Thermal correlation of the spin-½ anisotropic XY ferromagnet in a field on the diamond lattice at T = 12

The infinite diamond lattice has sites A and B in each cell (x,y,z). The bonds are A–B, A–B(−1,0,0), A–B(0,−1,0), A–B(0,0,−1) and their translates, where a bare letter means cell 0. Each site has Pauli matrices X, Y, Z, and H is the sum of −2 XᵢXⱼ − YᵢYⱼ over bonds and −3 Zᵢ over sites. Bound ⟨X₁X₂⟩, where spin 1 is on A and spin 2 is on B, in any equilibrium state at temperature T = 12 that has all of H's symmetries.

Bounds are rounded outwards (lower ones down, upper ones up), unless marked "about". Gaps come from the printed numbers.

In equilibrium no local operator a can lower the free energy, which gives the energy–entropy balance ⟨a†[H,a]⟩/T ≥ ⟨a†a⟩ ln(⟨a†a⟩/⟨aa†⟩). The right side is convex, and so at least its tangent (1 + t)⟨a†a⟩ − c⟨aa†⟩ whenever c ≥ eᵗ.

Number the nearby sites 3 = B(−1,0,0), 4 = B(0,−1,0), 5 = B(0,0,−1), 6 = A(1,0,0), 7 = A(0,1,0), 8 = A(0,0,1). Then [H, X₁] = 2iZ₁Y₂ + 2iZ₁Y₃ + 2iZ₁Y₄ + 2iZ₁Y₅ − 6iY₁ and [H, Z₁] = 4iY₁X₂ − 2iX₁Y₂ + 4iY₁X₃ − 2iX₁Y₃ + 4iY₁X₄ − 2iX₁Y₄ + 4iY₁X₅ − 2iX₁Y₅, and so on. Symmetry, with complex conjugation, reduces the averages needed below to m₁ = ⟨X₁X₂⟩, m₂ = ⟨Z₁⟩, m₃ = ⟨Y₁Y₂⟩, m₄ = ⟨X₂X₃⟩, m₅ = ⟨Z₁Z₂⟩, m₆ = ⟨Y₂Y₃⟩, m₇ = ⟨Z₁Y₂Y₃⟩ and m₈ = ⟨Z₁X₂X₃⟩. Each inequality is scaled to whole numbers.

For a lower bound:
a = −iY₂ has ⟨a†a⟩ = 1, ⟨aa†⟩ = 1 and ⟨a†[H,a]⟩ = 16m₁ + 6m₂, and with t = 0, c = 1 gives 8m₁ + 3m₂ ≥ 0.
a = X₂ − iY₂ has ⟨a†a⟩ = 2 + 2m₂, ⟨aa†⟩ = 2 − 2m₂ and ⟨a†[H,a]⟩ = 12 + 16m₁ + 12m₂ + 8m₃, and with t = 1/2, c = 5/3 gives 2 + 2m₁ − 8m₂ + m₃ ≥ 0.
Added with weights 8, 3, these make 6 + 70m₁ + 3m₃ ≥ 0. As no m exceeds 1 in size, m₁ ≥ −9/70, about −0.129.

For an upper bound:
a = −Y₁Y₂ − Z₁Z₂ has ⟨a†a⟩ = 2 − 2m₁, ⟨aa†⟩ = 2 − 2m₁ and ⟨a†[H,a]⟩ = 48m₁ + 12m₂ + 12m₃ − 48m₄, and with t = 0, c = 1 gives 4m₁ + m₂ + m₃ − 4m₄ ≥ 0.
a = −iY₂ − X₁Z₂ − iY₁ − Z₁X₂ has ⟨a†a⟩ = 4 + 4m₁ + 4m₃ − 4m₅, ⟨aa†⟩ = 4 − 4m₁ + 4m₃ + 4m₅ and ⟨a†[H,a]⟩ = 16 + 64m₁ + 40m₃ + 48m₄ − 16m₅ + 24m₆, and with t = 1, c = 11/4 gives 13 − 41m₁ + 19m₃ + 12m₄ + 53m₅ + 6m₆ ≥ 0.
a = X₂ − iY₂ − X₁Z₂ has ⟨a†a⟩ = 3 + 2m₁ + 2m₂, ⟨aa†⟩ = 3 − 2m₁ − 2m₂ and ⟨a†[H,a]⟩ = 20 + 38m₁ + 24m₂ + 26m₃ + 24m₄ − 6m₇ + 12m₈, and with t = 3/2, c = 9/2 gives 46 − 65m₁ − 72m₂ + 13m₃ + 12m₄ − 3m₇ + 6m₈ ≥ 0.
a = Z₂ + iX₁Y₂ − iY₁X₂ − Z₁ has ⟨a†a⟩ = 4 + 4m₁ + 4m₃ − 4m₅, ⟨aa†⟩ = 4 − 4m₁ − 4m₃ − 4m₅ and ⟨a†[H,a]⟩ = 24 + 72m₁ + 48m₃ + 48m₄ − 24m₅ + 24m₆, and with t = 3/2, c = 9/2 gives 5 − 11m₁ − 12m₃ + 2m₄ − 5m₅ + m₆ ≥ 0.
a = −iY₂ − X₁Z₂ + iY₁ + Z₁X₂ has ⟨a†a⟩ = 4 + 4m₁ − 4m₃ + 4m₅, ⟨aa†⟩ = 4 − 4m₁ − 4m₃ − 4m₅ and ⟨a†[H,a]⟩ = 16 + 64m₁ + 48m₂ + 8m₃ + 48m₄ + 16m₅ − 24m₆, and with t = 3/2, c = 9/2 gives 14 − 34m₁ + 6m₂ − 11m₃ + 6m₄ − 40m₅ − 3m₆ ≥ 0.
Added with weights 63, 11, 2, 13, 13, these make 482 − 914m₁ − 3m₂ − m₃ + 8m₄ − 2m₅ + 40m₆ − 6m₇ + 12m₈ ≥ 0. As no m exceeds 1 in size, m₁ ≤ 277/457, about 0.606.

Imposing this for every a on k connected sites, at 12 equally spaced t up to ±1.1, with stationarity and positive density matrices on k + 1 sites, is a semidefinite program. Gaps are relative to the last interval's midpoint, 0.211.
k | shapes of k sites | unknown averages | m₁ ≥ | m₁ ≤ | gap | time
1 | 1 | 4 | −0.097 | 1.000 | 520% | 0.07 s
2 | 1 | 12 | 0.036 | 0.476 | 209% | 0.1 s
3 | 1 | 74 | 0.075 | 0.347 | 129% | 2 s

At k = 3, the range is [−0.912, 0.912] without the balance inequalities, [0.069, 0.874] with only the negative t, [0.067, 0.352] with only the positive t, and [0.074, 0.362] with four t up to ±0.9. Leaving out stationarity gives [0.070, 0.357]. At other temperatures, with the t spaced to suit, it is [0.035, 0.050] at T = 48, [0.058, 0.123] at T = 24, [0.073, 0.742] at T = 6 and [0.056, 0.891] at T = 3.